Choosing moments to bound the energy of a seven-site cluster with nine bonds in the Hubbard model

The seven sites have one orbital each, and the nine bonds are 1–2–3–4–5–6, 1–5, 2–4, 2–5 and 5–7. The Hamiltonian is H = −t Σ hᵢⱼ + U Σ nᵢ↑nᵢ↓, where hᵢⱼ = Σσ (c†ᵢσ cⱼσ + h.c.) hops along a bond. Here t = 1 and U = 3, so energies are in units of t.

E₀ is the lowest energy of this finite lattice model with seven electrons. Which of 10 families of constraints raise a lower bound on it most?

Bounds are rounded outwards (lower ones down, upper ones up), and in the table of candidates, shares between 1.5% and 2% are rounded down. Unless stated otherwise, gaps and percentages come from the printed numbers.

The one-electron levels are −3.100, −1.045, −0.244, 0, 0.817, 1.479 and 2.093, so seven free electrons leave an open shell, with one in the orbital at 0, at a total of −8.78. With the interaction, the best determinant found gives E₀ ≤ −4.141, and a Lanczos vector of spin 1/2 over 1225 determinants gives E₀ ≤ −4.882. Their difference, 0.741, serves as the correlation energy.

A ground state chosen with total Sᶻ = ½ makes the matrix ⟨A†B⟩ positive semidefinite for A, B in any list of operators, and has ⟨A†(Σnᵢ − 7)⟩ = ⟨A†(Sᶻ − ½)⟩ = 0, so the least ⟨H⟩ under these conditions is a lower bound. The first list has 1, cᵢσ, nᵢ, nᵢ↑nᵢ↓, cᵢ↑cᵢ↓, the spins Sᵢ and their adjoints. Averaging over the symmetry (6↔7) leaves 223 unknown moments, and the bound is −8.517. No state has the optimal moments found. They make site 5 empty, single and double with probabilities p₀ = 0.000, p₁ = 1.000 and p₂ = 0.000, for which Cauchy–Schwarz limits √(⟨h₁₅⟩² + ⟨h₂₅⟩² + ⟨h₄₅⟩² + ⟨h₅₆⟩² + ⟨h₅₇⟩²) to √(8p₁)(√p₀ + √p₂) = 0.00, yet they have √(0.718² + 0.567² + 0.619² + 1.138² + 1.138²) = 1.95.

At site 4 the equations of motion are
  [c₄↑, H] = −c₂↑ − c₃↑ − c₅↑ + 3n₄↓c₄↑,
  [n₄↓c₄↑, H] = 3n₄↓c₄↑ − (n₄↓c₂↑ − S⁻₄c₂↓ + c†₂↓c₄↑c₄↓) − (n₄↓c₃↑ − S⁻₄c₃↓ + c†₃↓c₄↑c₄↓) − (n₄↓c₅↑ − S⁻₄c₅↓ + c†₅↓c₄↑c₄↓).
They suggest some of these 10 candidates, each taken together with adjoints, spin-rotated images and i ↔ j:
- Hubbard operators: nᵢ↓cᵢ↑ on the 7 sites
- bond hops: c†ᵢσ cⱼσ′ on the 9 bonds
- bond pairs: cᵢσ cⱼσ′ on the 9 bonds
- spin-dressed electrons: Sᶻᵢcⱼ↑ + S⁻ᵢcⱼ↓ on the 9 bonds
- charge-dressed electrons: nᵢcⱼ↑ on the 9 bonds
- exchange operators: Sᵢ·Sⱼ on the 9 bonds
- assisted hops: Σσ (nᵢ,−σ − ½)c†ᵢσ cⱼσ on the 9 bonds
- distant spin dressings: Sᶻᵢcₖ↑ + S⁻ᵢcₖ↓ on the 10 pairs i, k two bonds apart
- distant pair dressings: c†ₖ↓cᵢ↑cᵢ↓ on the 10 pairs i, k two bonds apart
- two-site density matrices: ρ ⪰ 0 on the 9 bonds

Each round tries every candidate left. The table gives the share of the remaining gap that it closes, and the best is kept. A row ends when its family is kept, and too large means over 3500 moments. We stop after six rounds. Figures for sets whose bounds aren't printed use unrounded values.

candidate | round 1 | round 2 | round 3 | round 4 | round 5 | round 6
Hubbard operators | 82%
bond hops | 80% | 21% | 12% | 5% | 5% | too large
bond pairs | 56% | 1% | 0.1% | 0% | 0% | 3%
spin-dressed electrons | 0% | 66%
charge-dressed electrons | 60% | 20% | 23% | 15%
exchange operators | 0% | 0% | 0.3% | 0.3% | 0.1% | 0.2%
assisted hops | 53% | 3% | 1% | 1% | 1% | too large
distant spin dressings | 0% | 26% | 50%
distant pair dressings | 11% | 3% | 6% | 8% | 19%
two-site density matrices | 44% | 3% | 1.9% | 0.5% | 0.1% | 1%

round | added | moments | largest block | seconds for the kept set | E₀ ≥ | gap/correlation energy
1 | Hubbard operators | 317 | 17 | 0.1 | −5.548 | 90%
2 | spin-dressed electrons | 793 | 28 | 0.4 | −5.107 | 30%
3 | distant spin dressings | 1533 | 41 | 2.7 | −4.995 | 15%
4 | charge-dressed electrons | 2309 | 57 | 6.9 | −4.978 | 13%
5 | distant pair dressings | 3328 | 70 | 14 | −4.960 | 11%
6 | bond pairs | 3430 | 70 | 18 | −4.958 | 10%

The spin-dressed electrons work together with the Hubbard operators: they raise the bound by under 0.001 in round 1, but by 0.441 in round 2. Once the Hubbard operators are in, the gain from bond hops falls from 2.922 to 0.137. Leaving one family out of the final set multiplies its gap by 3.2 (Hubbard operators), 3.5 (spin-dressed electrons), 1.83 (distant spin dressings), 1.37 (charge-dressed electrons), 1.27 (distant pair dressings) and 1.03 (bond pairs).

Here are some uncertified moments of the optima found, beside the symmetry-averaged trial state's. Spin correlations are left out where the energy needn't fix them yet.

moment | round 1 | round 2 | round 6 | trial state
⟨n₁⟩ | 1.031 | 1.052 | 1.063 | 1.074
⟨n₂⟩ | 0.936 | 0.942 | 0.948 | 0.952
⟨n₃⟩ | 1.015 | 0.976 | 0.963 | 0.951
⟨n₄⟩ | 0.986 | 0.960 | 0.940 | 0.931
⟨n₅⟩ | 0.993 | 1.003 | 1.002 | 1.004
⟨n₆⟩ | 1.019 | 1.033 | 1.042 | 1.044
⟨n₁↑n₁↓⟩ | 0.106 | 0.151 | 0.165 | 0.181
⟨n₂↑n₂↓⟩ | 0.099 | 0.128 | 0.131 | 0.139
⟨n₃↑n₃↓⟩ | 0.101 | 0.109 | 0.112 | 0.112
⟨n₄↑n₄↓⟩ | 0.088 | 0.108 | 0.108 | 0.111
⟨n₅↑n₅↓⟩ | 0.159 | 0.170 | 0.171 | 0.174
⟨n₆↑n₆↓⟩ | 0.063 | 0.087 | 0.100 | 0.105
⟨h₁₂⟩ | 1.047 | 1.245 | 1.300 | 1.380
⟨h₁₅⟩ | 0.763 | 0.705 | 0.662 | 0.628
⟨h₂₃⟩ | 0.862 | 0.790 | 0.691 | 0.628
⟨h₂₄⟩ | 0.718 | 0.566 | 0.542 | 0.528
⟨h₂₅⟩ | 0.556 | 0.533 | 0.517 | 0.497
⟨h₃₄⟩ | 1.073 | 1.195 | 1.347 | 1.433
⟨h₄₅⟩ | 0.566 | 0.604 | 0.520 | 0.489
⟨S₁·S₂⟩ | – | −0.338 | −0.350 | −0.372
⟨S₁·S₅⟩ | – | −0.108 | −0.067 | −0.054
⟨S₂·S₃⟩ | – | −0.152 | −0.077 | −0.045
⟨S₂·S₄⟩ | – | −0.042 | −0.014 | −0.011
⟨S₂·S₅⟩ | – | −0.024 | −0.010 | −0.007
⟨S₃·S₄⟩ | – | −0.359 | −0.399 | −0.425

With the multipliers checked in interval arithmetic, the families kept give −4.958 ≤ E₀ ≤ −4.882. For other values of U, here is the bracket with the first list and Hubbard operators, and the share of it that one more family closes.

U | −8 | −2 | 1 | 2 | 4 | 8 | 16
E₀ ≤ | −28.370 | −12.698 | −7.223 | −5.928 | −4.062 | −2.298 | −1.198
E₀ ≥ | −29.501 | −13.074 | −7.329 | −6.314 | −4.939 | −3.378 | −1.997
bond hops | 19% | 25% | 15% | 21% | 21% | 24% | 26%
bond pairs | 0% | 0% | 0% | 0% | 1% | 5% | 9%
spin-dressed electrons | 17% | 20% | 62% | 67% | 66% | 73% | 81%
charge-dressed electrons | 37% | 36% | 33% | 24% | 18% | 17% | 15%
exchange operators | 0% | 0% | 0% | 0% | 0% | 0% | 0%
assisted hops | 13% | 0.1% | 1% | 2% | 6% | 16% | 28%
distant spin dressings | 9% | 18% | 38% | 33% | 21% | 14% | 7%
distant pair dressings | 14% | 23% | 14% | 6% | 2% | 1% | 0.1%
two-site density matrices | 22% | 14% | 1% | 2% | 4% | 6% | 10%